Lehmann's bounds on three ¹Σ⁺ levels of BeH₂⁴⁺ (line with spacings R and 3R/2, R = 1.25 bohr)

Two electrons move in the continuum around fixed nuclei: H(1), Be and H(2) lie on a line in that order, with spacings R and 3R/2, where R = 1.25. In atomic units Ĥ = h₁ + h₂ + 1/r₁₂, with h = −∇²/2 − 1/r_H(1) − 4/r_Be − 1/r_H(2). Energies omit the nuclear repulsion, 4/1.25 + 4/1.875 + 1/3.125 ≈ 5.653. The point group is C∞v, of whose rotations about the z axis only multiples of 45° are used to sort the states. In the sector ¹Σ⁺ (totally symmetric), the levels are E₀ ≤ E₁ ≤ …, with each multiplet counted once. Enclose the lowest few together.

Energy bounds are rounded outwards (lower ones and ρ down, upper ones up), and certified gaps are rounded up. Heights above E₀ and their percentages come from the printed bounds.

The states of h below −0.9 are counted by the eigenvalues above 1 of its Birman–Schwinger kernel. Expanding that in 1950 Sturmians, with a bound on the rest, shows that eigenvalue number 31 is at most 0.94, so there are only 30: 10×σ + 6×π + 3×δ + φ. Gaussian orbitals |i⟩ approximate those, and 7×σ + 3×π + δ more allow for correlation. Bounds on their residuals prove h ≥ Σ eᵢ|i⟩⟨i| − 0.9(1 − P), where P projects on all 45. These are the main ones used below, with their radius about the centre of charge, their mean inverse distance from each kind of centre (which shows where they sit) and their e:

orbital | √⟨r²⟩ | ⟨1/r_H(1)⟩ | ⟨1/r_Be⟩ | ⟨1/r_H(2)⟩ | e
1σ | 0.447 | 0.81 | 4.00 | 0.53 | −9.338
2σ | 1.34 | 1.39 | 1.05 | 0.45 | −3.654
3σ | 1.49 | 0.53 | 1.00 | 0.87 | −3.258
4σ | 2.0 | 0.56 | 0.67 | 0.94 | −2.196
5σ | 2.4 | 0.67 | 0.66 | 0.48 | −1.827
6σ | 2.9 | 0.49 | 0.55 | 0.35 | −1.635
7σ | 2.9 | 0.49 | 0.42 | 0.54 | −1.294

Without repulsion a configuration has its bare energy, the sum of its e. A state with an electron outside P is only known to lie above −9.338 − 0.9 = −10.238, a ceiling on every bound from these orbitals. Bazley's projection restores part of the repulsion: by Cauchy–Schwarz, 1/r₁₂ is at least the operator that is (Q r₁₂ Q)⁻¹ on a set Q of configurations and 0 elsewhere, so that replacement lowers every level.

Alone in Q, a configuration is lifted by 1/⟨r₁₂⟩, which is less than its true ⟨1/r₁₂⟩, while the others stay at their bare energies. The lowest few are:

sector | configuration | bare | ⟨r₁₂⟩ | bare + 1/⟨r₁₂⟩ | ⟨1/r₁₂⟩
¹Σ⁺ | (1σ)² | −9.338 − 9.338 = −18.676 | 0.5471 | −16.85 | 2.50
¹Σ⁺ | 1σ 2σ | −9.338 − 3.654 = −12.992 | 1.215 | −12.17 | 1.08
¹Σ⁺ | 1σ 3σ | −9.338 − 3.258 = −12.596 | 1.476 | −11.92 | 0.946
¹Σ⁺ | 1σ 4σ | −9.338 − 2.196 = −11.534 | 1.912 | −11.01 | 0.654
¹Σ⁺ | 1σ 5σ | −9.338 − 1.827 = −11.165 | 2.184 | −10.71 | 0.676
¹Σ⁺ | 1σ 6σ | −9.338 − 1.635 = −10.973 | 2.750 | −10.61 | 0.517
¹Σ⁺ | 1σ 7σ | −9.338 − 1.294 = −10.632 | 2.796 | −10.27 | 0.421

That projection supplies a ρ ≤ Eₙ. Take the lowest n Ritz functions ψ of K correlated Gaussians, with upper bounds λ and residuals r = (Ĥ − λ)ψ. If their matrix of (Ĥ − x)(Ĥ − ρ) has k negative eigenvalues, then at least k levels lie between x and ρ, so Eₙ₋ₖ > x. That is Lehmann's bound. Even with half its kinetic energy, h is certified to stay above −18.5. So with T the electrons' kinetic energy and any s > 0, Ĥ + c ≥ (T + s)/2 for c = 37 + s/2. Dividing the product by Ĥ + c gives a weighted bound, in which (ρ + c)μ takes the place of ‖r‖² when x is near λ, for a certified μ ≥ 2⟨r|(T + s)⁻¹|r⟩. For comparison, "one by one" estimates the gap from applying that to single functions from the top down, each taking as its ρ the better of the result for the level above and Bazley's bound on it.

¹Σ⁺ has 17·18/2 (σ⊗σ) + 9·10/2 (π⊗π) + 4·5/2 (δ⊗δ) + 1·2/2 (φ⊗φ) = 209 configurations. With Q made from the lowest orbitals:

orbitals | size of Q | E₀ ≥ | E₁ ≥ | E₂ ≥ | E₃ ≥
1 | 1 | −16.849 | −12.992 | −12.596 | −11.534
2 | 3 | −16.835 | −12.596 | −12.159 | −11.534
3 | 6 | −16.793 | −12.158 | −11.888 | −11.534
5 | 7 | −16.789 | −12.158 | −11.885 | −11.534
8 | 13 | −16.780 | −12.152 | −11.878 | −11.165
12 | 25 | −16.764 | −12.118 | −11.851 | −10.982
18 | 47 | −16.759 | −12.117 | −11.850 | −10.967
30 | 83 | −16.751 | −12.108 | −11.843 | −10.966
36 | 140 | −16.699 | −12.076 | −11.815 | −10.944
45 | 209 | −16.484 | −12.036 | −11.770 | −10.925

Take n = 3, ρ = −10.925, s = 10 and c = 42. In brackets is each Ritz value's gap to its weighted lower bound, with both rounded outwards:

K | λ₀ | λ₁ | λ₂ | seconds
12 | −16.291 (1.513) | −11.882 (5.071) | −11.612 (5.161) | 0.7
24 | −16.317 (0.145) | −11.984 (2.051) | −11.707 (1.542) | 1.6
48 | −16.325 (0.031) | −12.008 (0.218) | −11.739 (0.305) | 3.5
96 | −16.3278 (0.0025) | −12.011 (0.026) | −11.743 (0.031) | 10
192 | −16.32797 (0.00025) | −12.0119 (0.0023) | −11.7434 (0.0035) | 32
384 | −16.327984 (0.000043) | −12.01195 (0.00044) | −11.74346 (0.00065) | 120

At K = 384, the certified gaps compare with the estimates from the matrix's diagonal alone:

level | ‖r‖²/(ρ − λ) | unweighted gap | μ(ρ + c)/(ρ − λ) | weighted gap | one by one
E₀ | 1.47/5.402984 ≈ 0.27 | 0.28 | 7.20×10⁻⁶·31.075/5.402984 ≈ 4.1×10⁻⁵ | 0.000043 | 5.0×10⁻⁵
E₁ | 1.36/1.08695 ≈ 1.3 | 1.9 | 1.50×10⁻⁵·31.075/1.08695 ≈ 0.00043 | 0.00044 | 0.0017
E₂ | 1.71/0.81846 ≈ 2.1 | 1.6 | 1.68×10⁻⁵·31.075/0.81846 ≈ 0.00064 | 0.00065 | 0.00064

level | leading configurations (uncertified) | best enclosure | height above E₀
E₀ | (1σ)² 98% | [−16.328027, −16.327984] | —
E₁ | 1σ 2σ 94% | [−12.01239, −12.01195] | [4.315594, 4.316077] (±0.0056%)
E₂ | 1σ 3σ 91% | [−11.74411, −11.74346] | [4.583874, 4.584567] (±0.0076%)